Magnetization steps of spins 3/2 on an 8-site fragment of the face-centred cubic lattice

All 8 sites have spin s = 3/2. H = Σ J Sᵢ·Sⱼ over 15 bonds:
J = 1 on 1–2, 1–3, 1–5, 1–7, 2–4, 2–6, 2–7, 2–8, 3–5, 3–7, 4–6, 4–8, 5–7, 6–8, 7–8
Bound the lowest energy E(S) of each total spin. With M the total Sᶻ, which M are provably the ground state's in H − hM?

Bounds on E(S) are rounded outwards (lower ones down, upper ones up), and the largest ε is rounded up. Gaps, steps and percentages come from the printed numbers.

The polarized state has E(12) = 15×2.25 = 33.75. A magnon Σ uᵢS⁻ᵢ lowers this by ε if εuᵢ = Σⱼ J sⱼ(uᵢ − uⱼ). Here Σⱼ J sⱼ is 6 on {1,8}, 7.5 on {2,7} and 4.5 on {3,4,5,6}, which leads to ε(ε − 6)³(ε − 9)(ε³ − 18ε² + 90ε − 189/2) = 0. The largest ε is the top root of ε³ − 18ε² + 90ε − 189/2, just under 9.8012. With each spin split into 2s spins 1/2, magnons are bosons whose hard cores and SᶻSᶻ repulsion (J > 0) only raise the energy, so E(12 − k) ≥ 33.75 − 9.8012k, and ε is the saturation field.

For S = 9, split H − 7.75M into solvable pieces, whose minima add up to a lower bound. S(A) sums the spins on the sites A, and a ⊗ b → c gives the sizes of two spins and of their sum. M′ is a piece's own M:
  0.25 S₁·S₂ − 0.5M′ is least at 3/2 ⊗ 3/2 → 1: 0.25×(−2.75) − 0.5×1 = −1.1875; likewise S₇·S₈
  0.25 S₂·S(4,6) − M′ is least at 3/2 ⊗ 3 → 7/2: 0.25×0 − 1×(7/2) = −3.5; likewise S₇·S(3,5)
  0.25 S₂·S(1,4,6) − 1.25M′ is least at 3/2 ⊗ 9/2 → 4: 0.25×(−4.25) − 1.25×4 = −6.0625; likewise S₇·S(3,5,8)
  0.25 S(1,2,7)² − 1.25M′ is least at spin 3/2: 0.25×3.75 − 1.25×(3/2) = −0.9375; likewise S(2,7,8)²
  0.25 S(1,3,5)² − 2.25M′ is least at spin 7/2: 0.25×15.75 − 2.25×(7/2) = −3.9375; likewise S(4,6,8)²
  0.25 S(1,3,5,7)² − 2.5M′ is least at spin 4: 0.25×20 − 2.5×4 = −5; likewise S(2,4,6,8)²
Bonds in several pieces get their full J: 0.5 + 2×0.25 = 1 on 1–2, 2–4; 2×0.5 = 1 on 1–3, 1–7, 2–7, 3–5 (and bonds equivalent by symmetry). The pieces' fields total 2.5 + 2.25 + 2×1.25 + 0.5 = 7.75 on 1, 8; 2.5 + 3×1.25 + 1 + 0.5 = 7.75 on 2, 7; 2.5 + 2.25 + 1.25 + 1 = 7 on 3, 4, 5, 6. The field missing on single spins costs at most 4×0.75×(3/2) = 4.5. Subtract the squares' s(s+1) terms, 18.75. The sum is −2×1.1875 − 2×3.5 − 2×6.0625 − 2×0.9375 − 2×3.9375 − 2×5 − 4.5 − 18.75 = −64.5, so at M = S, E(S) ≥ −64.5 + 7.75S.

A moment bound minimizes ⟨H⟩ requiring only ⟨O†O⟩ ≥ 0 for spin polynomials O of a given degree (at degree 3, scalars and vectors on connected sites), and that S² acts as S(S+1) in the moments used. From degree 2 it also uses two facts about a sector's lowest state: ⟨[H, Sᵢ·Sⱼ×Sₖ]⟩ = 0, and ⟨[O, [H, O]]⟩ ≥ 0 for O = Σ c Sᵢ·Sⱼ. At S = 9 the sizes are 10 (<0.1 s), 109 (0.1 s) and 547 (0.4 s) moments. Certified bounds on E(S), with the pieces retuned for each S:
S | multiplets | magnons ≥ | pieces ≥ | degree 1 ≥ | degree 2 ≥ | degree 3 ≥ | trial ≤
11 | 7 | 23.948 | 23.250 | 14.400 | 23.900 | 23.948 | 23.949
10 | 28 | 14.147 | 13.416 | 6.700 | 15.136 | 15.247 | 15.248
9 | 84 | 4.346 | 5.250 | 0.055 | 7.473 | 7.660 | 7.663
8 | 202 | −5.455 | −1.965 | −5.637 | 0.955 | 1.197 | 1.203
7 | 406 | −15.256 | −7.813 | −10.502 | −4.450 | −4.176 | −4.162
6 | 700 | −25.058 | −12.465 | −14.636 | −8.886 | −8.599 | −8.571
5 | 1044 | −34.859 | −15.750 | −18.099 | −12.538 | −12.274 | −12.243
4 | 1351 | −44.660 | −18.750 | −20.921 | −15.494 | −15.287 | −15.263
3 | 1505 | −54.461 | −20.750 | −23.119 | −17.758 | −17.613 | −17.600
2 | 1400 | −64.262 | −22.750 | −24.715 | −19.363 | −19.263 | −19.240
1 | 1000 | −74.064 | −23.750 | −25.746 | −20.386 | −20.333 | −20.286
0 | 364 | −83.865 | −24.750 | −26.251 | −20.885 | −20.860 | −20.731

Relative to the spectrum's width, about 33.75 + 20.731 = 54.481, the worst gaps to the trial energies are 116% for magnons (at S = 0), 7.4% for pieces (at S = 0), 18% for degree 1 (at S = 11), 0.58% for degree 2 (at S = 6) and 0.24% for degree 3 (at S = 0).

M = S is lowest wherever its trial energy − hS is below the lower bound − hS′ of every other spin S′. That proves these steps below saturation:
  M = 0 between h = 0 and −20.333 + 20.731 = 0.398
  M = 1 between h = −20.286 + 20.86 = 0.574 and −19.263 + 20.286 = 1.023
  M = 2 between h = −19.24 + 20.333 = 1.093 and −17.613 + 19.24 = 1.627
  M = 3 between h = −17.6 + 19.263 = 1.663 and −15.287 + 17.6 = 2.313
  M = 4 between h = −15.263 + 17.613 = 2.35 and −12.274 + 15.263 = 2.989
  M = 5 between h = −12.243 + 15.287 = 3.044 and −8.599 + 12.243 = 3.644
  M = 6 between h = −8.571 + 12.274 = 3.703 and −4.176 + 8.571 = 4.395
  M = 7 between h = −4.162 + 8.599 = 4.437 and 1.197 + 4.162 = 5.359
  M = 8 between h = 1.203 + 4.176 = 5.379 and 7.66 − 1.203 = 6.457
  M = 9 between h = 7.663 − 1.197 = 6.466 and 15.247 − 7.663 = 7.584
  M = 10 between h = 15.248 − 7.66 = 7.588 and 23.948 − 15.248 = 8.7
  M = 11 between h = 23.949 − 15.247 = 8.702 and 33.75 − 23.949 = 9.801
The widest of these, at 3/4 of the full M, spans 11% of the saturation field.